Building the Kantorovich potential of three electrons on 8 sites of a triangular lattice

A finite lattice model has three electrons, at most one per site. Along two unit vectors at 60°, the sites are A (4,0), B (1,1), C (2,1), D (4,1), E (1,2), F (2,2), G (3,2), H (0,3):

       A
  B C   D
   E F G
  H

The Coulomb pair energy 120/r is rounded to w = 120, 69, 60, 45, 40, 35, 33 at squared distances r² = 1, 3, 4, 7, 9, 12, 13. The mean occupations are ρ = A 0.4, B 0.4, C 0.2, D 0.6, E 0.2, F 0.4, G 0.6, H 0.2. A plan is a mixture of configurations (lists of occupied sites) with these means, and V is the least mean repulsion of any plan. No quantum state with these occupations has less.

The pair energies are
   B   C   D   E   F   G   H
A 45  69 120  45  60  69  33
B    120  40 120  69  45  69
C         60 120 120  69  60
D             45  69 120  35
E                120  60 120
F                    120  69
G                         45

Given any potential u on the sites, call a configuration's repulsion minus its sum of u its net energy. If c is the lowest of the 56 net energies, averaging gives V ≥ c + Σ u_i ρ_i. Start from the Hartree potential Σ_{j≠i} w_ij ρ_j, rounded: u = A 185, B 158, C 237, D 192, E 225, F 227, G 200, H 152. The lowest is AEG, with c = 174 − 185 − 225 − 200 = −436, so V ≥ −436 + 586 = 150.

If every lowest configuration has at most k electrons in a set S, but ρ(S) > k, raising u on S by δ gains δ(ρ(S) − k), until a fuller configuration ties. Each step scans many sets for an S with a large gain. It lists the configurations that are lowest, then one that ties with them soonest and its present net energy.
1. S = BDG has ρ = 1.6 but gets 1 from AEG. BDF has 2 there, at 178 − 158 − 192 − 227 = −399, so δ = 37. Now u = (185, 195, 237, 229, 225, 227, 237, 152), c = −473, V ≥ 172.2.
2. S = ADFGH has ρ = 2.2 but gets 2 from AEG, BDF. DFH has 3 there, at 173 − 229 − 227 − 152 = −435, so δ = 38. Now u = (223, 195, 237, 267, 225, 265, 275, 190), c = −549, V ≥ 179.8.
3. S = CFG has ρ = 1.2 but gets 1 from AEG, BDF, DFH. CDG has 2 there, at 249 − 237 − 267 − 275 = −530, so δ = 19. Now u = (223, 195, 256, 267, 225, 284, 294, 190), c = −568, V ≥ 183.6.
4. S = ABDGH has ρ = 2.2 but gets 2 from AEG, BDF, CDG, DFH. AGH has 3 there, at 147 − 223 − 294 − 190 = −560, so δ = 8. Now u = (231, 203, 256, 275, 225, 284, 302, 198), c = −584, V ≥ 185.2.

The lowest configurations can now be mixed into ρ, and such a plan attains the bound:
probability | configuration | repulsion | sum of u
0.4 | BDF | 40 + 69 + 69 = 178 | 762
0.2 | AEG | 45 + 69 + 60 = 174 | 758
0.2 | AGH | 69 + 33 + 45 = 147 | 731
0.2 | CDG | 60 + 69 + 120 = 249 | 833
Hence V = 0.4·178 + 0.2·174 + 0.2·147 + 0.2·249 = 185.2, which is 107.84 below the mean field, Σ_{i<j} w_ij ρ_i ρ_j = 293.04. Relative to that 107.84, the gap was 33% initially, 12% after step 1, 5.0% after step 2 and 1.5% after step 3.

Other starting points would have given:
trial potential | u, rounded | lowest | V ≥ | gap
zero | 0, 0, 0, 0, 0, 0, 0, 0 | BDH | 144 | 38%
the Fermi–Amaldi potential, 2/3 of Σ_{j≠i} w_ij ρ_j | 123, 106, 158, 128, 150, 151, 134, 102 | AEG, CDH | 158.2 | 25%
the potential of ρ less the one unit of charge nearest the site (its own first) | 113, 97, 141, 144, 129, 155, 152, 87 | AEG | 175 | 9.5%